The ground-state spin of Fe₈ as a sulfide-bridged doubly bridged double cubane

Sites 1, 2, 7, 8 are Fe²⁺ (s = 2); sites 3, 4, 5, 6 are Fe³⁺ (s = 5/2). H = Σ J Sᵢ·Sⱼ over 14 bonds (model values, cm⁻¹):
J = 250 on 3–4, 5–6
J = 200 on 3–6, 4–5
J = 100 on 1–2, 1–3, 1–4, 2–3, 2–4, 5–7, 5–8, 6–7, 6–8, 7–8
Without diagonalizing, which total spin from 0 to 18 has the least energy E(S)? M is the total Sᶻ.

Bounds are rounded outwards (lower ones down, upper ones up). Differences and the percentage come from the printed bounds.

Lieb–Mattis fails on the loop 1–2–3–1, with its 3 antiferromagnetic bonds. A best collinear state turns 2, 3, 5, 7 down and frustrates 1–4, 2–3, 5–7, 6–8, for an energy −10425 + 2×2000 = −6425 and |M| = 0.

S(A) sums the spins on the sites A, and a ⊗ b → c gives the sizes of two spins and of their sum. In a coupled state Sᵢ acts as gᵢS(A) (projection theorem), with g = 1 at first. Joining A to B adds the energy K times the product S(A)·S(B), where K = Σ J gᵢgⱼ over the bonds between them:
  Align S(3,5) to 5: g = 1/2.
  Align S(4,6) to 5: g = 1/2.
  S₇ with S₈, 2 ⊗ 2 → 0: product (0 − 6 − 6)/2 = −6, K = 100, energy −600.
  S₁ with S₂, 2 ⊗ 2 → 0: product (0 − 6 − 6)/2 = −6, K = 100, energy −600.
  S(3,5) with S(4,6), 5 ⊗ 5 → 0: product (0 − 30 − 30)/2 = −30, K = 2×250×(1/2)×(1/2) + 2×200×(1/2)×(1/2) = 225, energy −6750.
So min E ≤ −2×600 − 6750 = −7950, with S = 0. A matrix-product state certifies E(0) ≤ −7958.5. Any sector with a lower bound above that is out.

Split H − 200M into solvable pieces, whose minima add up to a lower bound. M′ is a piece's own M:
  50 S₃·S₆ is least at 5/2 ⊗ 5/2 → 0: 50×(−8.75) = −437.5; likewise S₄·S₅
  50 S(1,2,3,4)² − 200M′ is least at spin 1: 50×2 − 200×1 = −100; likewise S(5,6,7,8)²
  150 S(3,5)·S(4,6) is least at 5 ⊗ 5 → 0: 150×(−30) = −4500
Bonds in several pieces get their full J: 150 + 100 = 250 on 3–4; 150 + 50 = 200 on 3–6 (and bonds equivalent by symmetry). The pieces' fields total 200 on every site. Subtract the squares' s(s+1) terms, 2950. The sum is −2×437.5 − 2×100 − 4500 − 2950 = −8525, so at M = S, E(S) ≥ −8525 + 200S. That reaches −7958.5 at S ≈ 2.83, and excludes S ≥ 3.

A moment bound minimizes ⟨H⟩ requiring only ⟨O†O⟩ ≥ 0 for spin polynomials O of a given degree (at degree 3, scalars and vectors on connected sites), and that S² acts as S(S+1) in the moments used. Optimality adds two facts about a sector's lowest state: ⟨[H, Sᵢ·Sⱼ×Sₖ]⟩ = 0, and ⟨[O, [H, O]]⟩ ≥ 0 for O = Σ c Sᵢ·Sⱼ. Certified bounds on E(S) (costs are for S = 0), with a dash where one wasn't run:
S | multiplets | degree 1 (7 moments, <0.1 s) ≥ | degree 2 (67, <0.1 s) ≥ | + optimality (67, 0.2 s) ≥ | + degree 3 (278, 1 s) ≥ | trial ≤
0 | 1650 | −9075.1 | −7959.2 | −7959.2 | −7958.6 | −7958.5
1 | 4735 | −9025.1 | −7893.3 | −7892.2 | −7888.7 | −7869.7
2 | 7221 | −8925.1 | −7777.0 | – | – | –
3 | 8844 | −8775.1 | −7610.1 | – | – | –
The spins not listed are already excluded.

Degree 1 removes none; degree 2 removes S = 1 and 2. E(0) is enclosed to 0.1 cm⁻¹ (0.0013% of 7958.5). So the ground state has S = 0, as the collinear state suggests. The lowest level of another spin lies between −7888.7 + 7958.5 = 69.8 and −7869.7 + 7958.6 = 88.9 cm⁻¹ higher.

Uncertified, symmetrized ⟨Sᵢ·Sⱼ⟩ at S = 0 in the last relaxation (trial state in brackets), for one bond of each symmetry class: −6.00 (−6.00) on 1–2, 0.00 (0.00) on 1–3, −7.66 (−7.66) on 3–4, −7.32 (−7.32) on 3–6.